Frustrating spins 1/2 on a vertex-sharing pair of tetrahedra

All 7 sites have spin s = 1/2. H = Σ J Sᵢ·Sⱼ over 12 bonds:
J = 3 on 4–5, 4–6
J = 1 on 1–4, 2–4, 3–4, 4–7
J = x on 1–2, 1–3, 2–3, 5–6, 5–7, 6–7
As x rises from 0, bound the first point x* at which the ground state's total spin changes.

Bounds are rounded outwards (lower ones down, upper ones up), and the intercepts and slopes of the states' lines are rounded up. Percentages come from the printed bounds.

Write H = A + xB. For x ≤ 0, Lieb–Mattis applies to the sublattices {1,2,3,5,6,7} and {4}, of spins 6×1/2 = 3 and 1/2, so S = 5/2. Let E be the lowest energy with S = 5/2, and F that of the other 3 sectors. Certified diagonalization (<0.1 s) gives, at x = 0:
S | multiplets | energy ≥ | slope ⟨B⟩ ≤
1/2 | 14 | −3.001 | −0.500
3/2 | 14 | −3.292 | −0.063
5/2 | 6 | −3.646 | 1.456
7/2 | 1 | 2.499 | 1.501

Split B into solvable pieces, with S(…) summing spins:
  0.5 S(1,2,3)² ≥ 0.5×(1/2)×(3/2) = 0.375
  0.5 S(5,6,7)² ≥ 0.5×(1/2)×(3/2) = 0.375
Subtract the squares' s(s+1) terms, 3×0.75 = 2.25. So B ≥ 0.375 + 0.375 − 2.25 = −1.5. By Weyl, F ≥ −3.292 − 1.5x while E's state at x = 0 gives E ≤ −3.645 + 1.456x, so x* ≥ 0.353/2.956 ≥ 0.119.

E and F are concave, so they lie above their chords and below their states' lines ⟨A⟩ + x⟨B⟩. The spin holds while one of E's lines is under F's chords, and has changed once one of F's lines is under E's chords. A coarse scan first finds the spin changed at x = 0.5, so start there.
x = 0.5: E ≥ −2.922 with line −3.641 + 1.442x, and F ≥ −3.583 (S = 1/2) with line −2.859 − 1.446x.
  −3.645 + 1.456x minus F's chord is −0.353 at 0 and 0.666 at 0.5, so x* ≥ 0.5×0.353/1.019 ≥ 0.173.
  S = 3/2's line from x = 0, −3.291 − 0.063x, minus E's chord is 0.355 at 0 and −0.4005 at 0.5, so x* ≤ 0.5×0.355/0.7555 ≤ 0.235.
x = 0.2: E ≥ −3.356 with line −3.645 + 1.451x, and F ≥ −3.305 (S = 3/2) with line −3.29 − 0.072x.
  [0, 0.2] is safe: at worst, at 0.2, −3.354 < −3.305.
  −3.645 + 1.451x minus F's chord is −0.0498 at 0.2 and 0.6635 at 0.5, so x* ≥ 0.2 + 0.3×0.0498/0.7133 ≥ 0.220.
  −3.29 − 0.072x minus E's chord is 0.0516 at 0.2 and −0.404 at 0.5, so x* ≤ 0.2 + 0.3×0.0516/0.4556 ≤ 0.234.
x = 0.24: E ≥ −3.2972 with line −3.6449 + 1.4495x, and F ≥ −3.3078 (S = 3/2) with line −3.2899 − 0.074x.
  −3.6449 + 1.4495x minus F's chord is −0.05 at 0.2 and 0.01078 at 0.24, so x* ≥ 0.2 + 0.04×0.05/0.06078 ≥ 0.2329.
  −3.2899 − 0.074x minus E's chord is 0.0513 at 0.2 and −0.01046 at 0.24, so x* ≤ 0.2 + 0.04×0.0513/0.06176 ≤ 0.2333.

So 0.2329 ≤ x* ≤ 0.2333. The width is 0.17% of the lower end, and Weyl's bound reached 51% of that end. To first order in x, S = 3/2 would cross at (−3.292 + 3.646)/(1.456 + 0.063) ≈ 0.233. Classical spins start to cant near 0.333. Further diagonalization finds a ground state with S = 3/2 at x = 0.234; S = 1/2 at x = 0.5, 1, 1.5, 2, 3, 5 and 10.